Mean-field theory and entanglement in a compass model in a field on a square

Each site has a spin ½ with Pauli matrices X, Y, Z, and a string is a product of these. Is the lowest energy of a product of single-site states also a lower bound on the lowest eigenvalue E₀?
  (a) H = −Z₁Z₂ − X₁X₄ − X₂X₃ − Z₃Z₄ − X₁ − X₂ − X₃ − X₄
  (b) H = X₁X₂ + Z₁Z₄ + Z₂Z₃ + X₃X₄ − Y₁ − Y₂ − Y₃ − Y₄

Bounds are rounded outwards (lower ones down, upper ones up). Percentages come from the rounded numbers as printed.

(a) Such a product, with Bloch vectors (xᵢ, yᵢ, zᵢ), has the energy E = −z₁z₂ − x₁x₄ − x₂x₃ − z₃z₄ − x₁ − x₂ − x₃ − x₄. Each vector has length at most 1, so with one Lagrange multiplier for each site,
  L = 2(x₁² + z₁²) + 2(x₂² + z₂²) + 2(x₃² + z₃²) + 2(x₄² + z₄²) ≤ 8,
and completing the squares gives
  2E + L + 4 = (1/2)(2z₁ − z₂)² + (3/2)z₂² + (1/2)(2z₃ − z₄)² + (3/2)z₄² + (1/2)(2x₁ − x₄ − 1)² + (3/2)(x₄ − 1)² + (1/2)(2x₂ − x₃ − 1)² + (3/2)(x₃ − 1)².
So every product of single-site states, and every mixture of them, has E ≥ −(8 + 4)/2 = −6.

Now allow entanglement, and take these blocks side by side (unnormalized, with Z = 1 on ↑):
  4|↑↑⟩ + 3|↑↓⟩ + 3|↓↑⟩ + 4|↓↓⟩ on sites 1 and 2, with ⟨X₁⟩ = ⟨X₂⟩ = 24/25, ⟨Z₁Z₂⟩ = 7/25
  4|↑↑⟩ + 3|↑↓⟩ + 3|↓↑⟩ + 4|↓↓⟩ on sites 3 and 4, with ⟨X₃⟩ = ⟨X₄⟩ = 24/25, ⟨Z₃Z₄⟩ = 7/25
A term's mean is the product of its parts' means in the blocks. This gives ⟨H⟩ = −7/25 − (24/25)·(24/25) − (24/25)·(24/25) − 7/25 − 24/25 − 24/25 − 24/25 − 24/25 = −6.2432. That is 4.1% deeper than the bound on products. So mean-field theory gives no lower bound, and every ground state is entangled.

On any set of mutually anticommuting strings P, Σ⟨P⟩² ≤ 1, because the operator Σ⟨P⟩P has the mean Σ⟨P⟩² and squares to that same number. These inequalities can be added with weights. The weighted sets
  1 × {Z₁Z₂, X₁}
  1 × {Z₁Z₂, X₂}
  1 × {Z₁Z₂, X₂X₃}
  1 × {X₁X₄, Z₃Z₄}
  1 × {Z₃Z₄, X₃}
  1 × {Z₃Z₄, X₄}
add up to 3⟨Z₁Z₂⟩² + ⟨X₁X₄⟩² + ⟨X₂X₃⟩² + 3⟨Z₃Z₄⟩² + ⟨X₁⟩² + ⟨X₂⟩² + ⟨X₃⟩² + ⟨X₄⟩² ≤ 6. By Cauchy–Schwarz, with each squared coupling divided by its coefficient in that sum,
  ⟨H⟩² ≤ 6·(1/3 + 1 + 1 + 1/3 + 1 + 1 + 1 + 1) = 40,
so all states have ⟨H⟩ ≥ −2√10 ≥ −6.3246.

Hence −6.3246 ≤ E₀ ≤ −6.2432, a gap of 1.3% of the trial energy's depth below the spectrum's mean (at 0). Numerically (uncertified) E₀ ≈ −6.2498, so the lower bound has 92% of the slack.

(b) Here E = x₁x₂ + z₁z₄ + z₂z₃ + x₃x₄ − y₁ − y₂ − y₃ − y₄. With
  L = (x₁² + y₁² + z₁²) + (x₂² + y₂² + z₂²) + (x₃² + y₃² + z₃²) + (x₄² + y₄² + z₄²) ≤ 4,
we have
  2E + L + 4 = (x₁ + x₂)² + (x₃ + x₄)² + (y₁ − 1)² + (y₂ − 1)² + (y₃ − 1)² + (y₄ − 1)² + (z₁ + z₄)² + (z₂ + z₃)².
So every product of single-site states has E ≥ −(4 + 4)/2 = −4.

Now allow entanglement, and start from the state with Y₁ = Y₂ = Y₃ = Y₄ = 1. With c = cos θ and s = sin θ, U = exp(iθG/2) has U†PU = cP + i·sPG if P anticommutes with G. Apply U in turn for
  G = Z₂X₃, c₁ = 15/17, s₁ = 8/17
  G = X₁Z₄, c₂ = 15/17, s₂ = 8/17
  G = Z₃X₄, c₃ = 12/13, s₃ = −5/13
  G = X₁Z₂, c₄ = 12/13, s₄ = −5/13
Only products of the fixed strings have nonzero means in the starting state, so ⟨X₁X₂⟩ = c₁s₄ = −75/221, ⟨Z₁Z₄⟩ = −s₂c₃c₄ − s₁s₃s₄ = −8/17, ⟨Z₂Z₃⟩ = −s₁ = −8/17, ⟨X₃X₄⟩ = c₁s₃ = −75/221, ⟨Y₁⟩ = c₂c₄ = 180/221, ⟨Y₂⟩ = c₁c₄ = 180/221, ⟨Y₃⟩ = c₁c₃ = 180/221, ⟨Y₄⟩ = c₂c₃ = 180/221. This gives ⟨H⟩ = −75/221 − 8/17 − 8/17 − 75/221 − 180/221 − 180/221 − 180/221 − 180/221 = −1078/221 ≤ −4.8778. That is 22% deeper than the bound on products, so the ground state is entangled.

The weighted sets
  1 × {X₁X₂, Z₂Z₃, Y₂}
  1 × {Z₂Z₃, X₃X₄, Y₃}
  1 × {X₁X₂, Z₁Z₄, Y₁}
  1 × {Z₁Z₄, X₃X₄, Y₄}
add up to 2⟨X₁X₂⟩² + 2⟨Z₁Z₄⟩² + 2⟨Z₂Z₃⟩² + 2⟨X₃X₄⟩² + ⟨Y₁⟩² + ⟨Y₂⟩² + ⟨Y₃⟩² + ⟨Y₄⟩² ≤ 4. By Cauchy–Schwarz,
  ⟨H⟩² ≤ 4·(1/2 + 1/2 + 1/2 + 1/2 + 1 + 1 + 1 + 1) = 24,
so all states have ⟨H⟩ ≥ −2√6 ≥ −4.8990.

Hence −4.8990 ≤ E₀ ≤ −4.8778, a gap of 0.43% of the trial energy's depth below the spectrum's mean (at 0). Numerically E₀ ≈ −4.89898, so the upper bound has all of the slack, but for rounding.